Exactly solvable pieces for the spin-1 Heisenberg model on the pendant-spin triangular lattice, J = (1, 1)

Spins 1 sit on the infinite triangular lattice with one extra site hanging from every site. Its 2D cell has two sites (A, B), and A(1,0) is A shifted by (1,0) cells. Each cell's four bonds form two symmetry classes:
class 1, J₁ = 1: A–A(1,0), A–A(0,1), A–A(1,−1) (making a connected net)
class 2, J₂ = 1: A–B (to the pendant sites, making dimers)
H = Σ J Sᵢ·Sⱼ counts each bond once, with ħ = 1. Bound the ground-state energy per site, e.

Decimal bounds are rounded outwards (lower ones down, upper ones up). Gaps and percentages come from the printed numbers.

Let cₖ be the mean of ⟨S·S⟩ over class k. The classes have 3/2 and 1/2 bonds per site, so e = (3/2)c₁ + (1/2)c₂. An operator inequality on a small piece, averaged over its symmetry copies, constrains c₁ and c₂ in any state. Minimizing e under such constraints gives a lower bound. A piece's sites are numbered as listed, and a sum of spins shares its letter with its quantum number.

Single bonds allow −2 ≤ c₁, c₂ ≤ 1, so e ≥ −4, with the optimum c = (−2, −2).

Stars.
(a) On the four-arm star {A, B, A(1,0), A(−1,0), A(0,1)}, K = S₂+S₃+S₄+S₅ and T = S₁+K give S₁·K = (1/2)T(T+1) − (1/2)K(K+1) − 1, with minimum −5 at (K, T) = (4, 3) (next −4 at (3, 2), then −3 at (2, 1)). Its bonds 1–3, 1–4, 1–5 (class 1) and 1–2 (class 2) give 3c₁ + c₂ ≥ −5, which the last optimum's −8 violates.
By (a), e = (1/2)(3c₁ + c₂) ≥ −5/2, now at c = (−1, −2).

Simplices.
(b) On the triangle {A, A(1,0), A(0,1)}, T = S₁+S₂+S₃ gives S₁·S₂ + S₁·S₃ + S₂·S₃ = (1/2)T(T+1) − 3, with minimum −3 at T = 0 (next −2 at 1, then 0 at 2). Its three bonds of class 1 give 3c₁ ≥ −3, which the last optimum's −3 just meets.
They gain nothing, as c = (−1, −2) still satisfies the one inequality kept for these pieces.

Complete multipartite pieces.
(c) On the square {A, A(1,0), A(0,1), A(1,−1)} (opposite corners first), K = S₁+S₂, L = S₃+S₄ and T = K+L give K·L = (1/2)T(T+1) − (1/2)L(L+1) − (1/2)K(K+1), with minimum −6 at (K, L, T) = (2, 2, 0) (next −5 at (2, 2, 1)). Its four bonds of class 1 give 4c₁ ≥ −6, which the last optimum's −4 satisfies.
They gain nothing, as c = (−1, −2) still satisfies the one inequality kept for these pieces.

Pieces with weighted inner bonds.
(d) On the tailed triangle {A, B, A(1,0), A(0,1)}, K = S₃+S₄, L = S₂+K and T = S₁+L give 2S₁·L + S₃·S₄ = T(T+1) − L(L+1) + (1/2)K(K+1) − 4, with minimum −7 at (K, L, T) = (1, 2, 1) and (2, 3, 2) (next −6 at (0, 1, 0)). Its bonds 1–3, 1–4, 3–4 (class 1) and 1–2 (class 2), counted with their weights, give 5c₁ + 2c₂ ≥ −7, which the last optimum's −9 violates.
(e) On the 8-site piece {A, B, A(1,0), A(0,1), A(−1,0), A(−1,1), A(0,−1), A(1,−1)}, K = S₃+S₄, L = S₅+S₆, M = S₇+S₈, N = S₂+K+L+M and T = S₁+N give 2S₁·N + S₇·S₈ + S₅·S₆ + S₃·S₄ = T(T+1) − N(N+1) + (1/2)M(M+1) + (1/2)L(L+1) + (1/2)K(K+1) − 8, with minimum −13 at (K, L, M, N, T) = (1, 1, 1, 4, 3), (1, 1, 2, 5, 4), (1, 2, 2, 6, 5) and (2, 2, 2, 7, 6) (next −12), up to swapping like groups of sites. Its bonds 1–3, 1–4, 1–5, 1–6, 1–7, 1–8, 3–4, 5–6, 7–8 (class 1) and 1–2 (class 2), counted with their weights, give 15c₁ + 2c₂ ≥ −13, which the last optimum's −19 violates.
By (d) and (e), e = (9/40)(5c₁ + 2c₂) + (1/40)(15c₁ + 2c₂) ≥ −63/40 − 13/40 = −19/10, now at c = (−3/5, −2).

Trial states give upper bounds.
Point the spins in a plane, with A at 0°, B at 180°, and turn them by 120° and 240° per cell along the two axes. Then c₁ = cos 120° and c₂ = cos 180°, so e ≤ −5/4 = −1.25.
Put B down and A up, reversing with each step along the second axis. Then 2 of 3 and 1 of 1 bonds are antiparallel, so c = (−1/3, −1) and e ≤ −1.
On each antiparallel bond, with i up and j down, now apply exp(−2iθ SˣᵢSʸⱼ), and write s = sin θ, u = cos θ. These gates commute, and a partner of spin S shortens a site's mean spin by u^(2S). Summing 2S over a site's partners gives m = 10 (A) and 2 (B). With g = uᵐ⁻¹, a gated bond's ⟨S·S⟩ is multiplied by gᵢgⱼ + s(gᵢ + gⱼ), and any other's by u^(2S) for each partner that its ends don't share:
  c₁ = (1/3)u¹² − (2/3)u¹⁸ − (4/3)su⁹
  c₂ = −u¹⁰ − su − su⁹
At s = 0.16, c ≈ (−0.4324, −1.1787) and e ≤ −1.2379.
Or isolate the bond {A, B}, repeated in every cell. Rotation-averaged ground states make all other bonds vanish. So e ≤ (−2)/2 = −1.

Each row keeps the pieces above it, except in the last column. Gaps run from the exact fractions above to the −5/4 of the coplanar state, relative to its magnitude.
pieces added | inequalities kept for these pieces (the strongest for each left side) | e ≥ | gap | e ≥ from these and single bonds
single bonds | 4 | −4.0000 | 220% | −4.0000
stars | 5 | −2.5000 | 100% | −2.5000
simplices | 1 | −2.5000 | 100% | −2.5000
complete multipartite pieces | 1 | −2.5000 | 100% | −3.2500
pieces with weighted inner bonds | 16 | −1.9000 | 52% | −1.9000
The last column also rests on:
  for simplices, e = (1/2)c₂ + (1/2)(3c₁) ≥ −1 − 3/2 = −5/2
  for complete multipartite pieces, e = (1/2)c₂ + (3/8)(4c₁) ≥ −1 − 9/4 = −13/4
Of the inequalities kept in all rows together, 18 aren't printed above, as no bound in the table needs them.

So −1.9000 ≤ e ≤ −1.2500. The coplanar state, with c = (−1/2, −1), leaves slack 5/2 in (d) and 7/2 in (e). Multiplied by 9/40 and 1/40, that is 87% and 13% of the gap of 13/20. With e ≤ −5/4, the inequalities above force −0.889 ≤ c₁ ≤ −0.166; c₂ ≤ 0.167.

Varying J₂ alone also uses:
  15c₁ ≥ −11, from weights 2 (1–2, 1–3, 1–4, 1–5, 1–6, 1–7) and 1 (2–3, 4–5, 6–7) on the three-triangle windmill {A, A(1,0), A(0,1), A(−1,0), A(−1,1), A(0,−1), A(1,−1)}
The bound is then a broken line:
J₂ | optimal c | e ≥
0 to 2/5 | (−11/15, −1) | −11/10 − (1/2)J₂
2/5 to 2 | (−3/5, −2) | −9/10 − J₂